The best order of 6 unequal ions on a ring

6 classical particles move on a circle of radius 1: 1 of kind A (charge q = 1), 2 of kind B (charge q = 3), 1 of kind C (charge q = 4), 1 of kind D (charge q = 6) and 1 of kind E (charge q = 9). A pair at chord distance r adds qq′/r. Find the order in the ground state, and enclose its energy E₀.

Bounds, including the cost of other orders, are rounded outwards (lower ones down, upper ones up), and the closest rival's energy down and its slack up. Percentages come from the printed bounds.

Clusters first. Each pair is best off diametrically opposite, which gives AB 2 × 1.5, AC 1 × 2, AD 1 × 3, AE 1 × 4.5, BB 1 × 4.5, BC 2 × 6, BD 2 × 9, BE 2 × 13.5, CD 1 × 12, CE 1 × 18, DE 1 × 27. So E₀ ≥ 131. The sum of a triple's three such pair energies has the minimum (certified as below) ABB 8.437 (×1), ABC 10.611 (×2), ABD 14.895 (×2), ABE 21.231 (×2), ACD 18.665 (×1), ACE 26.573 (×1), ADE 37.140 (×1), BBC 19.019 (×1), BBD 25.733 (×1), BBE 35.587 (×1), BCD 30.938 (×2), BCE 42.503 (×2), BDE 56.052 (×2), CDE 65.133 (×1). Each pair lies in 4 triples, and dividing the total by 4 gives E₀ ≥ 147.18. The 15 clusters of 4, divided by 6, give 160.20. The 6 clusters of 5, divided by 4, give 171.36.

In a fixed cyclic order a pair's angle θ stays between 0 and 2π, and with r = 2 sin(θ/2) its energy has a second derivative of at least (1/8)qq′. Under shifts δ with Σqδ = 0, the pairs' Taylor terms ½ × (1/8)qq′(δ − δ′)² add up to (13/8)Σqδ², as Σq = 26. So trial angles with net torques G (per radian) bound their whole order by E ≥ E_trial − Σ (2/13)G²/q. Take ACBDBE at 0, 42.1, 96.7, 160.1, 224.9, 300.9 degrees. For each later particle, a row gives the distance, the pair energy and the torque on that particle, each calculated from the angles.
A₁ | 0.718, 5.5682, 7.234 | 1.494, 2.007445, 0.8927 | 1.97, 3.045812, 0.2672 | 1.848, 1.623002, −0.3353 | 0.986, 9.124404, −8.0473
C₂ | 0.917, 13.081883, 12.6728 | 1.714, 13.999601, 4.2059 | 1.999, 6.001792, −0.0733 | 1.545, 23.293928, −9.5669
B₃ | 1.051, 17.12747, 13.8659 | 1.799, 5.002458, 1.2145 | 1.956, 13.806741, −1.48
D₄ | 1.072, 16.796472, 13.2335 | 1.884, 28.660672, 5.1028
B₅ | 1.231, 21.927635, 14.033
particle | G | slack
A₁ | −0.0113 | 1.96×10⁻⁵
C₂ | −0.0045 | 7.79×10⁻⁷
B₃ | −0.0349 | 6.25×10⁻⁵
D₄ | 0.0027 | 1.87×10⁻⁷
B₅ | 0.0064 | 2.10×10⁻⁶
E₆ | 0.0416 | 2.96×10⁻⁵
The rows' pair energies sum to 21.368863 + 56.377204 + 35.936669 + 45.457144 + 21.927635. The minimum for ACBDBE is therefore in [181.06740, 181.06752].

trial for ACBDBE | lower | upper | gap/E₀
equal spacing | 170 | 185 | 8.3%
equilibrium rounded to 5° | 180.76 | 181.11 | 0.19%
equilibrium rounded to 1° | 181.053 | 181.070 | 0.0094%
equilibrium rounded to 0.1° | 181.06740 | 181.06752 | 6.6×10⁻⁵%
Measured from the final upper bound, the cluster bounds leave 28%, 19%, 12% and 5.4%.

The closest rival, ACDBBE, taken at 0, 42.5, 112.1, 175.5, 225.7, 300.7, has the torques −0.009, 0.055, −0.023, 0.054, −0.035, −0.042, so it can't go below its energy less its slack, 181.07546 − 0.00039 = 181.07507. Certifying all 30 orders (up to rotation and reflection) at their equilibria, in interval arithmetic, took 0.05 s. The table has the lowest 14 and the highest two.
rank | order | spacings, each to the nearest degree | E, at least
1 | ACBDBE | 42, 55, 63, 65, 76, 59 | 181.067488
2 | ACDBBE | 43, 70, 63, 50, 75, 59 | 181.07540
3 | ABDCBE | 38, 64, 69, 56, 75, 59 | 181.0798
4 | ADBCBE | 51, 63, 54, 55, 75, 61 | 181.0880
5 | ABCDBE | 37, 54, 69, 65, 76, 58 | 181.1303
6 | ABDBCE | 37, 63, 64, 55, 82, 59 | 181.1444
7 | ADCBBE | 51, 69, 54, 50, 75, 61 | 181.1483
8 | ACBEBD | 41, 55, 75, 76, 65, 48 | 181.1583
9 | ABEBCD | 37, 75, 75, 56, 69, 48 | 181.178
10 | ACEBBD | 42, 82, 75, 50, 63, 49 | 181.218
11 | ADBBCE | 51, 63, 49, 55, 81, 61 | 181.227
12 | ABECBD | 37, 75, 82, 55, 63, 48 | 181.247
13 | ABBDCE | 37, 49, 63, 71, 82, 58 | 181.274
14 | ABEBDC | 36, 74, 76, 65, 69, 40 | 181.314
29 | ABBDEC | 35, 48, 63, 93, 81, 40 | 181.854
30 | ABCEDB | 35, 54, 81, 93, 63, 35 | 181.923
The first equilibrium's energy is at most 181.067489. So 181.067488 ≤ E₀ ≤ 181.067489, and the ground state is ACBDBE. Any inequivalent order costs at least 0.0079 more, about 0.0044% of E₀.